Local energies for the Bose–Hubbard model on a graph of seven sites and 13 bonds

The bonds ⟨ij⟩ are 1–2, 1–3, 1–4, 1–5, 2–4, 2–6, 2–7, 3–4, 3–5, 3–7, 4–5, 5–7, 6–7. N bosons have H = −Σ t(bᵢ†bⱼ + bⱼ†bᵢ) + Σ U nᵢ(nᵢ − 1)/2. Enclose the lowest eigenvalue E₀ for
  (a) N = 2; t = 1; U = 8
  (b) N = 2; t = 2; U = 1

Bounds are rounded outwards (lower ones down, upper ones up). Percentages come from the rounded numbers as printed.

(a) Use the symmetric wavefunction ψ of the N positions, labelled by the sites' occupations. A hop from a site with n bosons then carries a factor n. No off-diagonal element is positive, so by Perron–Frobenius some ground state is nonnegative and has every symmetry. Up to the site permutations (1 3 4 5)(2 7) and (1 4), the amplitudes (with their weights) are ψ₁ on 2000000 (4), ψ₂ on 1100000 (8), ψ₃ on 1010000 (8), ψ₄ on 1001000 (4), ψ₅ on 1000010 (8), ψ₆ on 1000001 (8), ψ₇ on 0200000 (2), ψ₈ on 0100010 (4), ψ₉ on 0100001 (2), ψ₁₀ on 0000020 (1). The weight w counts the configurations that share an amplitude, times N!/Π nᵢ!. H is symmetric for the squared norm Σ wψ², and ⟨H⟩ = Σ wψ(Hψ)/Σ wψ². On the amplitudes, H acts as
  (Hψ)₁ = 8ψ₁ − 2ψ₂ − 4ψ₃ − 2ψ₄
  (Hψ)₂ = −ψ₁ − ψ₂ − ψ₄ − ψ₅ − 3ψ₆ − ψ₇
  (Hψ)₃ = −2ψ₁ − 2ψ₃ − 2ψ₄ − 2ψ₆
  (Hψ)₄ = −2ψ₁ − 2ψ₂ − 4ψ₃
  (Hψ)₅ = −ψ₂ − 3ψ₅ − ψ₆ − ψ₈
  (Hψ)₆ = −3ψ₂ − 2ψ₃ − ψ₅ − ψ₆ − ψ₉
  (Hψ)₇ = −4ψ₂ + 8ψ₇ − 2ψ₈ − 2ψ₉
  (Hψ)₈ = −2ψ₅ − ψ₇ − ψ₈ − ψ₉ − ψ₁₀
  (Hψ)₉ = −4ψ₆ − 2ψ₇ − 2ψ₈
  (Hψ)₁₀ = −4ψ₈ + 8ψ₁₀
The row sums are 0, −8, −8, −8, −6, −8, 0, −6, −8, 4, so E₀ ≥ −8 (Gershgorin).

For any positive ψ, the lowest level is a weighted average of the entry-by-entry ratios Hψ/ψ, as the overlap of ψ with that nonnegative ground state shows. So the least ratio is a lower bound (Barta), while ⟨H⟩ is an upper bound. ψ = (4, 6, 6, 6, 4, 6, 3, 3, 5, 1) gives Hψ = (−16, −41, −44, −44, −27, −45, −16, −20, −36, −4), with ratios of about −4, −6.83, −7.33, −7.33, −6.75, −7.5, −5.33, −6.67, −7.2, −4. The least gives E₀ ≥ −15/2 = −7.5, and ⟨H⟩ = (−256 − 1968 − 2112 − 1056 − 864 − 2160 − 96 − 240 − 360 − 4)/(64 + 288 + 288 + 144 + 128 + 288 + 18 + 36 + 50 + 1) = −9116/1305 ≤ −6.9854.

ψ = (10, 18, 19, 19, 12, 20, 9, 9, 17, 3) gives Hψ = (−70, −128, −136, −132, −83, −141, −52, −62, −116, −12), with ratios of about −7, −7.11, −7.16, −6.95, −6.92, −7.05, −5.78, −6.89, −6.82, −4. The least gives E₀ ≥ −136/19 ≥ −7.1579, and ⟨H⟩ = (−2800 − 18432 − 20672 − 10032 − 7968 − 22560 − 936 − 2232 − 3944 − 36)/(400 + 2592 + 2888 + 1444 + 1152 + 3200 + 162 + 324 + 578 + 9) ≤ −7.0289.

Hence −7.1579 ≤ E₀ ≤ −7.0289, a gap of 1.8% of the trial energy's depth below the best unsymmetrized configuration (at 0). Numerically (uncertified) E₀ ≈ −7.0336, so the lower bound has 96% of the slack.

(b) Now
  (Hψ)₁ = ψ₁ − 4ψ₂ − 8ψ₃ − 4ψ₄
  (Hψ)₂ = −2ψ₁ − 2ψ₂ − 2ψ₄ − 2ψ₅ − 6ψ₆ − 2ψ₇
  (Hψ)₃ = −4ψ₁ − 4ψ₃ − 4ψ₄ − 4ψ₆
  (Hψ)₄ = −4ψ₁ − 4ψ₂ − 8ψ₃
  (Hψ)₅ = −2ψ₂ − 6ψ₅ − 2ψ₆ − 2ψ₈
  (Hψ)₆ = −6ψ₂ − 4ψ₃ − 2ψ₅ − 2ψ₆ − 2ψ₉
  (Hψ)₇ = −8ψ₂ + ψ₇ − 4ψ₈ − 4ψ₉
  (Hψ)₈ = −4ψ₅ − 2ψ₇ − 2ψ₈ − 2ψ₉ − 2ψ₁₀
  (Hψ)₉ = −8ψ₆ − 4ψ₇ − 4ψ₈
  (Hψ)₁₀ = −8ψ₈ + ψ₁₀
The row sums are −15, −16, −16, −16, −12, −16, −15, −12, −16, −7, so E₀ ≥ −16.

ψ = (19, 18, 20, 20, 10, 18, 15, 9, 16, 5) gives Hψ = (−293, −272, −308, −308, −150, −276, −229, −130, −240, −67), with ratios of about −15.42, −15.11, −15.4, −15.4, −15, −15.33, −15.27, −14.44, −15, −13.4. The least gives E₀ ≥ −293/19 ≥ −15.4211, and ⟨H⟩ = (−22268 − 39168 − 49280 − 24640 − 12000 − 39744 − 6870 − 4680 − 7680 − 335)/(1444 + 2592 + 3200 + 1600 + 800 + 2592 + 450 + 324 + 512 + 25) ≤ −15.2644.

ψ = (78, 71, 82, 82, 38, 72, 58, 32, 62, 16) gives Hψ = (−1190, −1086, −1256, −1252, −578, −1098, −886, −488, −936, −240), with ratios of about −15.26, −15.30, −15.32, −15.27, −15.21, −15.25, −15.28, −15.25, −15.10, −15. The least gives E₀ ≥ −628/41 ≥ −15.3171, and ⟨H⟩ = (−371280 − 616848 − 823936 − 410656 − 175712 − 632448 − 102776 − 62464 − 116064 − 3840)/(24336 + 40328 + 53792 + 26896 + 11552 + 41472 + 6728 + 4096 + 7688 + 256) ≤ −15.2710.

Hence −15.3171 ≤ E₀ ≤ −15.2710, a gap of 0.30% of the trial energy's depth below the best unsymmetrized configuration (at 0). Numerically E₀ ≈ −15.2713, so the lower bound has over 99% of the slack.